Proving Temple's hypothesis for ¹Σ⁺, ³Σ⁺ and ³Π in NeF¹⁷⁺ at R = 0.2 bohr

Two electrons move in the continuum around fixed nuclei: Ne and F are a distance R apart, where R = 0.2. In atomic units Ĥ = h₁ + h₂ + 1/r₁₂, with h = −∇²/2 − 10/r_Ne − 9/r_F. Energies omit the nuclear repulsion, 90/0.2 = 450. The point group is C∞v, of whose rotations about the z axis only multiples of 45° are used to sort the states. In each of the sectors ¹Σ⁺ (totally symmetric), ³Σ⁺ and ³Π (transforming like x), the levels are E₀ ≤ E₁ ≤ …, with each multiplet counted once. How much repulsion must a bound on E₁ keep for Temple's inequality to bound E₀?

Bounds are rounded outwards (lower ones and ρ down, upper ones up). Gaps and widths come from the printed numbers, and the gaps are rounded up.

For a normalized ψ of K symmetrized correlated Gaussians, λ = ⟨Ĥ⟩ is an upper bound and r = (Ĥ − λ)ψ is the residual. If λ < ρ ≤ E₁, then (Ĥ − E₀)(Ĥ − ρ) ≥ 0, which gives Temple's E₀ ≥ λ − ‖r‖²/(ρ − λ). Even with half its kinetic energy, h is certified to stay above −153. So with T the electrons' kinetic energy and any s > 0, Ĥ + c ≥ (T + s)/2 for c = 306 + s/2. Dividing the product by Ĥ + c discounts the residual's short wavelengths, and gives the weighted bound E₀ ≥ λ − μ(ρ + c)/(ρ − λ) for a certified μ ≥ 2⟨r|(T + s)⁻¹|r⟩. Both norms are rounded up far enough to cover the rounding of λ.

The states of h below −14.9 are counted by the eigenvalues above 1 of its Birman–Schwinger kernel. Expanding that in 1300 Sturmians, with a bound on the rest, shows that eigenvalue number 15 is at most 0.915, so there are only 14: 6×σ + 3×π + δ. Gaussian orbitals |i⟩ approximate those, and 3×σ + 2×π more, marked °, allow for correlation. Bounds on their residuals prove h ≥ Σ eᵢ|i⟩⟨i| − 14.9(1 − P), where P projects on all 21. These are the main ones used below, with their radius about the centre of charge, their mean inverse distance from each kind of centre (which shows where they sit) and their e:

orbital | √⟨r²⟩ | ⟨1/r_Ne⟩ | ⟨1/r_F⟩ | e
1σ | 0.158 | 8.98 | 7.71 | −102.162
2σ | 0.231 | 6.67 | 7.22 | −59.458
1π | 0.336 | 3.74 | 3.67 | −39.124
3σ | 0.463 | 3.10 | 2.92 | −33.077
4σ | 0.62 | 2.43 | 2.52 | −22.981
5σ | 0.55 | 2.35 | 2.36 | −21.140
2π | 0.58 | 2.18 | 2.18 | −20.428
3π | 0.78 | 1.80 | 1.78 | −18.260
6σ | 0.93 | 1.57 | 1.51 | −16.212
7σ° | 0.42 | 7.60 | 8.48 | −5.583
4π° | 0.40 | 4.45 | 4.70 | −4.118
8σ° | 0.36 | 6.08 | 6.12 | −3.272
5π° | 0.49 | 4.83 | 4.33 | −2.833
9σ° | 0.49 | 7.14 | 5.61 | 1.571

Without repulsion a configuration has its bare energy, the sum of its e. A state with an electron outside P is only known to lie above −102.162 − 14.9 = −117.062, a ceiling on every bound from these orbitals. Bazley's projection restores part of the repulsion: by Cauchy–Schwarz, 1/r₁₂ is at least the operator that is (Q r₁₂ Q)⁻¹ on a set Q of configurations and 0 elsewhere, so that replacement lowers every level. A bound is set either by an eigenvalue of the matrix inside Q or by something left outside. Q starts from the lowest two configurations. Each later step adds the lowest one outside if that holds the bound down, and otherwise the one that gains most at that step. The first few give a certificate: with their bare energies D on a diagonal and a rounded matrix M ≥ Q r₁₂ Q, completing squares in D + M⁻¹ − x leaves as many negative ones as there are eigenvalues below x. That is done with the exact M⁻¹ and shown rounded, without terms under 0.0005, and rounding M and x can leave it a little below the table's row for the same configurations. The conclusions use each table's last row, and not these short certificates. Each table also shows how far below λ the two bounds on E₀ fall with that ρ, rounded up.

¹Σ⁺ has 9·10/2 (σ⊗σ) + 5·6/2 (π⊗π) + 1·2/2 (δ⊗δ) = 61 configurations. With K = 256 (41 s), λ = −197.9307797, ‖r‖² = 51.5, s = 50, c = 331 and μ = 2.12×10⁻⁵.

added to Q | its bare energy | ρ set by | ρ | ρ − λ | Temple gap | weighted gap
nothing |  | 1σ 2σ | −161.62 | 36.3107797 | 1.42 | 0.0000989
(1σ)² | −102.162 − 102.162 = −204.324 | 1σ 2σ | −161.62 | 36.3107797 | 1.42 | 0.0000989
1σ 2σ | −102.162 − 59.458 = −161.620 | Q's matrix | −156.89 | 41.0407797 | 1.26 | 0.0000900
1σ 7σ° | −102.162 − 5.583 = −107.745 | Q's matrix | −156.70 | 41.2307797 | 1.25 | 0.0000897
1σ 4σ | −102.162 − 22.981 = −125.143 | Q's matrix | −156.33 | 41.6007797 | 1.24 | 0.0000891
2σ 8σ° | −59.458 − 3.272 = −62.730 | Q's matrix | −156.25 | 41.6807797 | 1.24 | 0.0000889
2σ 5σ | −59.458 − 21.140 = −80.598 | Q's matrix | −156.20 | 41.7307797 | 1.24 | 0.0000889
all 61 |  | Q's matrix | −155.86 | 42.0707797 | 1.23 | 0.0000883

Dropping the repulsion already gives ρ > λ. For the first three, with x = −156.732:

rows of M | rows of M⁻¹, to four decimals | diagonal of D + M⁻¹ − x
0.204  −0.009  −0.001 | 4.9119  0.2198  0.0475 | −42.6801
−0.009  0.213  −0.055 | 0.2198  4.8986  0.7532 | 0.0106
−0.001  −0.055  0.358 | 0.0475  0.7532  2.9091 | 51.8961

The quadratic form is about 51.896(v₃ + 0.001v₁ + 0.015v₂)² − 42.680(v₁ − 0.005v₂)² + 0.0008v₂². Outside Q nothing is below 1σ 3σ at −135.239, so E₁ ≥ −156.732, against the table's −156.70.

³Σ⁺ has 9·8/2 (σ⊗σ) + 5·4/2 (π⊗π) = 46 configurations. With K = 256 (37 s), λ = −157.768259, ‖r‖² = 53.2, s = 50, c = 331 and μ = 4.41×10⁻⁵.

added to Q | its bare energy | ρ set by | ρ | ρ − λ | Temple gap | weighted gap
nothing |  | 1σ 3σ | −135.24 | 22.528259 | 2.37 | 0.000384
1σ 2σ | −102.162 − 59.458 = −161.620 | 1σ 3σ | −135.24 | 22.528259 | 2.37 | 0.000384
1σ 3σ | −102.162 − 33.077 = −135.239 | Q's matrix | −133.07 | 24.698259 | 2.16 | 0.000354
1σ 6σ | −102.162 − 16.212 = −118.374 | Q's matrix | −132.99 | 24.778259 | 2.15 | 0.000353
1σ 9σ° | −102.162 + 1.571 = −100.591 | Q's matrix | −132.87 | 24.898259 | 2.14 | 0.000351
1π 5π° | −39.124 − 2.833 = −41.957 | Q's matrix | −132.85 | 24.918259 | 2.14 | 0.000351
2σ 4σ | −59.458 − 22.981 = −82.439 | Q's matrix | −132.83 | 24.938259 | 2.14 | 0.000351
all 46 |  | Q's matrix | −132.78 | 24.988259 | 2.13 | 0.000350

Dropping the repulsion already gives ρ > λ. For the first three, with x = −132.993:

rows of M | rows of M⁻¹, to four decimals | diagonal of D + M⁻¹ − x
0.300  −0.003  −0.001 | 3.3336  0.0235  0.0069 | −25.2934
−0.003  0.460  −0.120 | 0.0235  2.2531  0.3031 | 0.0071
−0.001  −0.120  0.892 | 0.0069  0.3031  1.1619 | 15.7809

The quadratic form is about −25.293(v₁ − 0.001v₂)² + 15.781(v₃ + 0.019v₂)² + 0.0013v₂². Outside Q nothing is below 1σ 4σ at −125.143, so E₁ ≥ −132.993, against the table's −132.99.

³Π has 9·5 (σ⊗π) + 5·1 (π⊗δ) = 50 configurations. With K = 256 (52 s), λ = −138.04374, ‖r‖² = 48.2, s = 100, c = 356 and μ = 0.000182. This ψ also reaches ³Φ, which Bazley's bound puts above −117.062.

added to Q | its bare energy | ρ set by | ρ | ρ − λ | Temple gap | weighted gap
nothing |  | 1σ 2π | −122.59 | 15.45374 | 3.12 | 0.00275
1σ 1π | −102.162 − 39.124 = −141.286 | 1σ 2π | −122.59 | 15.45374 | 3.12 | 0.00275
1σ 2π | −102.162 − 20.428 = −122.590 | Q's matrix | −120.81 | 17.23374 | 2.80 | 0.00249
1σ 4π° | −102.162 − 4.118 = −106.280 | Q's matrix | −120.64 | 17.40374 | 2.77 | 0.00247
2σ 1π | −59.458 − 39.124 = −98.582 | Q's matrix | −120.63 | 17.41374 | 2.77 | 0.00246
1π 4σ | −39.124 − 22.981 = −62.105 | Q's matrix | −120.63 | 17.41374 | 2.77 | 0.00246
3σ 4π° | −33.077 − 4.118 = −37.195 | Q's matrix | −120.62 | 17.42374 | 2.77 | 0.00246
all 50 |  | Q's matrix | −120.61 | 17.43374 | 2.77 | 0.00246

Dropping the repulsion already gives ρ > λ. For the first three, with x = −120.64:

rows of M | rows of M⁻¹, to four decimals | diagonal of D + M⁻¹ − x
0.360  −0.005  0.002 | 2.7781  0.0232  −0.0060 | −17.8679
−0.005  0.561  −0.145 | 0.0232  1.9867  0.7891 | 0.0367
0.002  −0.145  0.365 | −0.0060  0.7891  3.0532 | 17.4132

The quadratic form is about −17.868(v₁ − 0.001v₂)² + 17.413(v₃ + 0.045v₂)² + 0.0010v₂². Outside Q nothing is below 1σ 3π at −120.422, so E₁ ≥ −120.64.

Below, E₀ is enclosed by λ and the smallest gap. Separate Ritz calculations bound E₁ from above. The width of E₀'s enclosure is given relative to the ionization energy (the ion's ground energy, from a separate trial function, less this level's upper bound: −102.159 + 197.930 = 95.771 for ¹Σ⁺, −102.159 + 157.768 = 55.609 for ³Σ⁺, −102.159 + 138.043 = 35.884 for ³Π).

sector | leading configurations of E₀ → E₁ (uncertified) | E₀ | width | E₁ | E₁ − E₀
¹Σ⁺ | (1σ)² (over 99%) → 1σ 2σ (over 99%) | [−197.9308680, −197.9307797] | 0.000092% | [−155.86, −155.251] | [42.070, 42.680]
³Σ⁺ | 1σ 2σ (over 99%) → 1σ 3σ (over 99%) | [−157.768609, −157.768259] | 0.00063% | [−132.78, −132.734] | [24.988, 25.035]
³Π | 1σ 1π (over 99%) → 1σ 2π (over 99%) | [−138.04620, −138.04374] | 0.0069% | [−120.61, −120.478] | [17.433, 17.569]

The second Ritz value of ψ's Gaussians, −155.233 in ¹Σ⁺, −132.656 in ³Σ⁺ and −119.853 in ³Π, is above E₁ and would be a false ρ. The lowest triplet is ³Σ⁺, as the same methods give ³Π ≥ −138.04620, ³Δ ≥ −119.754 and at least −117.062 in every other sector.